Gap between bands −2 and −1 of a Dirac cone in a hexagonal superlattice with plane group p3m1

In the infinite plane, H = σ·p + U + mσz with p = −i∇ and

U = −0.2 C₁
m = 0.3 + 0.1 C₂
C₁ = sin x − sin y − sin(x − y)
C₂ = cos 2x + cos 2y + cos(2x − 2y)

The coordinates are the phases of the reciprocal basis vectors b₁ and b₂, the second anticlockwise of the first, and energies are in units of ħ|b₁| times the cone's velocity. Reciprocal vectors G = (h, j) have integer entries, and |G|² = h² + hj + j². Number the bands in order as …, −1, 1, …, continuing from the bare cones. Bound Δ = min E₋₁(k) − max E₋₂(k).

Bounds, including those on ‖W‖ and |k| below, are rounded outwards (lower ones down, upper ones up). Percentages and bounds on Δ come from the printed numbers.

Subdivision bounds the two entries of W = U + mσz: −0.37 ≤ 0.3 − 0.2 C₁ + 0.1 C₂ ≤ 0.74 and −0.74 ≤ −0.3 − 0.2 C₁ − 0.1 C₂ ≤ 0.37. So ‖W‖ ≤ 0.74.

H has no lowest level, so a truncated matrix A gives no bound by itself. In the window |E| < 1, and for |k| ≤ 0.578, an omitted wave keeps a margin d = |G| − 0.578 − 0.74 − 1. If every d is positive, the omitted block of H − E has an inverse between ±1/d, even while W is being switched on. So by the Schur complement, with N states kept, bands −2 and −1 lie between levels N/2 − 1 and N/2 of A − R and the same levels of A + R, where R = Σ W|p⟩⟨p|W/d over the omitted states. A bound counts only if it falls inside the window. Where a coarse search puts the edges:

states | least d | E₋₂ at (4/9, 1/9), in A | certified | E₋₁ at K, in A | certified
14 | (√3 − 0.578) − 1.74 ≈ −0.586 | −0.60225 | no bound | −0.54074 | no bound
38 | (√7 − 0.578) − 1.74 ≈ 0.328 | −0.58439 | [−0.598, −0.573] | −0.50171 | [−0.521, −0.479]
86 | (√13 − 0.578) − 1.74 ≈ 1.288 | −0.58433 | [−0.58441, −0.58426] | −0.50096 | [−0.50111, −0.50081]
170 | (√25 − 0.578) − 1.74 ≈ 2.682 | −0.584343 | [−0.584343, −0.584342] | −0.500973 | [−0.500974, −0.500972]

In A, E₋₂ is too low with 14 or 38 states and too high with 86 states, and E₋₁ is too low with 14 or 38 states and too high with 86 states. The lattice's symmetries, with the spin turned to match and time reversed for each reflection, leave 1/6 of the zone, a triangle with corners Γ = (0, 0), K′ = (2/3, −1/3) and K = (1/3, 1/3).

k | bare cones | E₋₂ | E₋₁
Γ | −1.000, 0 | [−0.8653, −0.8651] | [−0.2535, −0.2534]
(1/2, 0) | −0.500, −0.500 | [−0.5872, −0.5871] | [−0.4613, −0.4612]
K | −0.577, −0.577 | [−0.5861, −0.5860] | [−0.5010, −0.5009]
K′ | −0.577, −0.577 | [−0.6670, −0.6669] | [−0.4735, −0.4734]

A is affine in k. On a triangle, the top Ritz value of A + R in the centre's states up to band −2 is convex, and so greatest at a corner. Six triangles give E₋₂ ≤ −0.5482:

corners | top Ritz value there
Γ, (1/3, −1/6), (1/6, 1/6) | −0.8561, −0.6972, −0.6892
(1/6, 1/6), (1/3, −1/6), (1/3, 1/12) | −0.6916, −0.6962, −0.6296
(1/6, 1/6), (1/3, 1/12), K | −0.6882, −0.6286, −0.5482
(1/3, −1/6), (1/2, 0), (1/3, 1/12) | −0.6936, −0.5560, −0.6281
(1/3, −1/6), K′, (1/2, 0) | −0.6731, −0.6216, −0.5570
(1/3, 1/12), (1/2, 0), K | −0.6171, −0.5676, −0.5596

For E₋₁, add to A − R a large multiple of the projector on the centre's states up to band −2. By its rank, the least eigenvalue is still at most the level that bounds E₋₁. That is concave, and so least at a corner. Six triangles give E₋₁ ≥ −0.5474:

corners | least eigenvalue there
Γ, (1/3, −1/6), (1/6, 1/6) | −0.2554, −0.3631, −0.3643
(1/6, 1/6), (1/3, −1/6), (1/3, 1/12) | −0.3634, −0.3619, −0.4217
(1/6, 1/6), (1/3, 1/12), K | −0.3701, −0.4207, −0.5474
(1/3, −1/6), (1/2, 0), (1/3, 1/12) | −0.3662, −0.4910, −0.4201
(1/3, −1/6), K′, (1/2, 0) | −0.3876, −0.5122, −0.4805
(1/3, 1/12), (1/2, 0), K | −0.4348, −0.4728, −0.5289

Conversely, E₋₂ ≥ −0.5840470 at (11/24, 1/12), found by the bisection below, and E₋₁ ≤ −0.5009726 at K, so Δ ≤ 0.0830744. The slack is the distance to that, as a share of its size. Now bisect the worst cell repeatedly, each half keeping its parent's bound if that is better.

triangles | max E₋₂ ≤ | min E₋₁ ≥ | Δ ≥ | slack | time
6 + 6 | −0.5482 | −0.5474 | 0.0008 | 99% | 0.5 s
24 + 24 | −0.5776 | −0.5013 | 0.0763 | 8.2% | 2.3 s
100 + 100 | −0.5840402 | −0.5009732 | 0.0830670 | 0.0089% | 11 s

So 0.0830670 ≤ Δ ≤ 0.0830744. Discarding the cells whose bounds rule them out puts the maximum within 0.012 of (11/24, 1/12) and the minimum within 0.0012 of K, up to symmetry, so the gap is indirect.